Bounds on the magnetization of the Hubbard model on a chain with four-rings and five sites per cell at n = 1

Spin-½ electrons move on an infinite one-dimensional lattice with sites A, B, C, D and E in each cell. Each cell's bonds, with the far end's cell offset in brackets, are of two types:
  α: A–B, B–C, A–B(1), C–B(1)
  β: A–D, C–E
Coordination numbers are 3 for A and C, 4 for B, and 1 for D and E.

  H = −Σ_bonds t T_ij + Σ_sites (U/2) q_i²,

with T_ij = Σ_σ (c†_iσ c_jσ + h.c.) and q_i = n_i − 1. Here t = 1 and U = 4. There is n = 1 electron per site. Let m be twice the total Sᶻ per site, and e(m) the lowest energy per site at that m. How large can m be in a ground state, with and without a field term −b m?

Bounds are rounded outwards (lower ones down, upper ones up), the lines' intercepts down and trial values Φ up. Percentages come from the printed numbers, and the percentage of saturation is rounded up.

Lower bounds come from Anderson's argument. In a symmetry-averaged state equivalent terms have equal means, so one cell of H − 2bSᶻ has the same mean as any cluster operator h with the same total coefficient for each type of term. That mean is at least the lowest level of h over all particle numbers. The equivalent sites are A ~ C and D ~ E. The coefficients are optimized on the sites A0 B0 D0 B1, and then on A0 B0 C0 D0 E0 A1 B1 C1, there with T_ij and S_i·S_j allowed on further pairs (S_i the spin at i), in 12 s a point. Sites are named by position, so B1 is site B of cell 1. Upper bounds are from matrix-product states of bond dimension up to 56. The gap between the two is given relative to the energy 0.604 that the lowest trial state gains over uncorrelated sites, filled at random so as to minimize just the on-site terms. These have energy 0.

At m = 1/5, with sites numbered from 1 as listed, the coefficients on four sites, at b = 0, round to
  h = −4(T_12 + T_14)/2 − 2 T_13 + 4 q_1² + 2(q_2² + q_4²)/2 + 4 q_3².
With 0, 1, 2, … electrons the lowest levels are about 10.00, 3.20, −1.64, −3.48, −4.118, −3.48, −1.64, 3.20, 10.00. The proved minimum gives e ≥ −4.1176/5 ≥ −0.824.

At m = 13/15, the coefficients on four sites, at b = 1.81, round to
  h = −4(T_12 + T_14)/2 − 2 T_13 + 4 q_1² + 2(q_2² + q_4²)/2 + 4 q_3² − 7.24 Sᶻ_1 − 3.62(Sᶻ_2 + Sᶻ_4)/2 − 7.24 Sᶻ_3.
The levels are about 10.00, −0.16, −6.49, −8.40, −9.051, −8.40, −6.49, −0.16, 10.00. The proved minimum gives e ≥ [−9.0514 + 1.81 × 13/3]/5 ≥ −0.242.

The table's other lower bounds, including all those on 8 sites, come from separate certificates that are not shown. Unless stated otherwise, what follows uses the better lower bound in each row. Full polarization is m = 1. Each certificate holds at every m, as a line of slope b below e(m).
m | lower bound, 4 sites | lower bound, 8 sites | upper bound | gap | the better bound's line
0 | −0.824 | −0.651 | −0.600 | 8.4% | −0.651
1/5 | −0.824 | −0.651 | −0.604 | 7.8% | −0.666 + 0.074m
2/5 | −0.824 | −0.570 | −0.514 | 9.3% | −0.749 + 0.446m
3/5 | −0.701 | −0.475 | −0.419 | 9.3% | −0.792 + 0.527m
4/5 | −0.363 | −0.318 | −0.270 | 7.9% | −1.589 + 1.588m
13/15 | −0.242 | −0.212 | −0.187 | 4.1% | −1.589 + 1.588m
The fully polarized state is a single product state, with e(1) = 0 exactly.

Without a field, no line may lie above a trial energy at the ground state's m. Here the state with m = 1/5 reaches −0.604, so m ≤ (−0.604 + 0.749)/0.446 ≤ 0.33. That is 33% of saturation at most. The lattice is bipartite and half filled, so Lieb's theorem gives finite periodic samples a ground state with m up to 1/5, from sublattices of 3 and 2 sites per cell. By convexity and spin reversal e(0) is the minimum, so full polarization costs at least 0.000 + 0.604 = 0.604 and at most 0.000 + 0.651 = 0.651 per site. To beat the state with m = 13/15, saturation needs b ≥ (0.000 + 0.187)/(2/15) ≥ 1.402.

In a field, m minimizes e − bm. A line a + sm and a trial value Φ of e − bm then require a + (s − b)m ≤ Φ.
  At b = 0.3 the state with m = 1/5 reaches −0.664, so m ≥ (−0.664 + 0.651)/(0 − 0.3) ≥ 0.04 and m ≤ (−0.664 + 0.792)/(0.527 − 0.3) ≤ 0.57.
  At b = 0.6 the state with m = 3/5 reaches −0.779, so m ≥ (−0.779 + 0.666)/(0.074 − 0.6) ≥ 0.21 and m ≤ (−0.779 + 1.589)/(1.588 − 0.6) ≤ 0.82.
  At b = 1 the state with m = 4/5 reaches −1.070, so m ≥ (−1.070 + 0.792)/(0.527 − 1) ≥ 0.58 and m ≤ (−1.070 + 1.589)/(1.588 − 1) ≤ 0.89.
  At b = 1.3 the state with m = 13/15 reaches −1.313, so m ≥ (−1.313 + 0.792)/(0.527 − 1.3) ≥ 0.67 and m ≤ (−1.313 + 1.589)/(1.588 − 1.3) ≤ 0.96.

Convexity also brackets the field that holds a given m between chords (lower limits under 0.01 are left out):
  m = 1/5: b ≤ (−0.419 + 0.651)/0.4 ≤ 0.58
  m = 2/5: b ≥ (−0.570 + 0.604)/0.2 ≥ 0.17 and b ≤ (−0.270 + 0.570)/0.4 ≤ 0.75
  m = 3/5: b ≥ (−0.475 + 0.604)/0.4 ≥ 0.32 and b ≤ (−0.270 + 0.475)/0.2 ≤ 1.03
  m = 4/5: b ≥ (−0.318 + 0.419)/0.2 ≥ 0.50 and b ≤ (0.000 + 0.318)/0.2 ≤ 1.59
  m = 13/15: b ≥ (−0.212 + 0.270)/(1/15) ≥ 0.87 and b ≤ (0.000 + 0.212)/(2/15) ≤ 1.59